Six pairs in 12 random-matrix levels, with constant pairing

A grain has 12 twofold levels at ε₁, …, ε₁₂ = 0, 0.3, 2.7, 3.8, 4.7, 5.4, 7, 7.3, 8.1, 8.7, 9.4, 11. With b_i† creating a pair in level i and n_i = b_i†b_i = 0 or 1, H = Σ 2ε_i n_i − Σ G_ij b_i†b_j, where G_ij = 0.5 for all i and j. Bound the lowest energy E of 12 electrons that are all paired (924 states).

Bounds are rounded outwards (lower ones down, upper ones up). Gaps come from the printed numbers.

The best single filling of six levels gives E ≤ 33.8 − 3 = 30.8. Second-order perturbation theory lowers that by 0.5²/3.2 + 0.5²/3.8 + 0.5²/4.6 + 0.5²/5.2 + … (36 terms) ≈ 0.984, to 29.816, which the bounds below show to be over E. ⟨H⟩ is linear in the positive matrix P_ij = ⟨b_i†b_j⟩ of trace 6, and a single pair's energies are ≥ −1.38, 0.34, 4.60, 6.98, …, so E ≥ 6·(−1.38) = −8.28. Yang's cap of 6·7/12 = 7/2 on P's eigenvalues gives E ≥ (7/2)·(−1.38) + (5/2)·0.34 ≥ −3.98.

Projected BCS gives E ≤ 28.631 and diagonalization gives E ≤ 28.553, a gain of 2.247 on the single filling, and gaps are shares of that. Minimizing ⟨H⟩ under more and more conditions that every state obeys (⪰ 0 marks a Gram matrix) gives lower bounds:
(1) P ⪰ 0, ⟨n_i⟩ ≤ 1 and Σ⟨n_i⟩ = 6 (78 moments, 30 ms): E ≥ 8.869, gap 876%. This optimum has |P(1,2)| = 1.00, above √((1 − ⟨n₁⟩)(1 − ⟨n₂⟩)) = √((1 − 1.00)(1 − 1.00)), which (2) forbids.
(2) Holes, ⟨b_i b_j†⟩ ⪰ 0 (78 moments, 30 ms): E ≥ 26.795, gap 78%.
(3) Positive density matrices for all 66 sets of two levels (144 moments, 0.2 s): E ≥ 26.795, no gain to these digits.
(4) ⟨n_i n_j⟩ ⪰ 0 and Σ_j ⟨n_i n_j⟩ = 6⟨n_i⟩ (144 moments, 0.2 s): E ≥ 28.412, gap 6.3%.
(5) The 24 matrices ⟨m b_i†b_j + (1 − m) b_j b_i†⟩ ⪰ 0, with m = n_k or 1 − n_k and i, j ≠ k (144 moments, 0.2 s): E ≥ 28.412, no gain to these digits.
(6) Both halves of (5) separately, with Σ_(k≠i,j) ⟨n_k b_i†b_j⟩ = 5 P_ij for i ≠ j (804 moments, 0.5 s): E ≥ 28.428, gap 5.6%.
At (5), dropping (2) gives 28.341, (3) gives 27.013 and (4) gives 27.736.

Some of the moments at some of these optima (uncertified), beside the trial states':
optimum | (1) | (2) | (4) | (6) | projected BCS | diagonalization
⟨n₁⟩ | 1.00 | 0.93 | 0.98 | 0.98 | 0.98 | 0.98
⟨n₃⟩ | 1.00 | 0.78 | 0.94 | 0.94 | 0.95 | 0.95
⟨n₄⟩ | 1.00 | 0.56 | 0.91 | 0.91 | 0.91 | 0.91
⟨n₅⟩ | 0.83 | 0.50 | 0.85 | 0.85 | 0.85 | 0.85
⟨n₆⟩ | 0.47 | 0.50 | 0.75 | 0.75 | 0.76 | 0.76
⟨n₇⟩ | 0.19 | 0.50 | 0.19 | 0.19 | 0.18 | 0.18
⟨n₈⟩ | 0.16 | 0.50 | 0.16 | 0.16 | 0.15 | 0.15
⟨n₉⟩ | 0.12 | 0.34 | 0.10 | 0.10 | 0.09 | 0.09
⟨n₁₀⟩ | 0.10 | 0.23 | 0.07 | 0.07 | 0.07 | 0.07
⟨n₁₂⟩ | 0.05 | 0.08 | 0.03 | 0.03 | 0.03 | 0.03
P(6,1) | 0.68 | 0.18 | 0.07 | 0.07 | 0.07 | 0.06
P(6,5) | 0.62 | 0.50 | 0.16 | 0.16 | 0.17 | 0.16
P(6,7) | 0.30 | 0.50 | 0.30 | 0.29 | 0.24 | 0.26
P(6,8) | 0.28 | 0.50 | 0.26 | 0.26 | 0.22 | 0.23
P(6,12) | 0.15 | 0.20 | 0.10 | 0.10 | 0.10 | 0.10
P's top eigenvalue | 6.00 | 3.72 | 1.78 | 1.77 | 1.71 | 1.72

So E is 28.428 to 28.553, with the lower bound from step (6), whose own certificate isn't printed. Other sectors are bounded by separate runs of step (6) and of the trial states. With levels 6 and 7 blocked by single electrons (energy 5.4 + 7) and five pairs in the rest, the total is 32.023 to 32.043. Breaking that pair changes the energy by 3.470 to 3.615, against 1.6 without interaction. With levels 5 and 7 blocked by single electrons (energy 4.7 + 7) and five pairs in the rest, the total is 32.609 to 32.636. Breaking that pair changes the energy by 4.056 to 4.208, against 2.3 without interaction.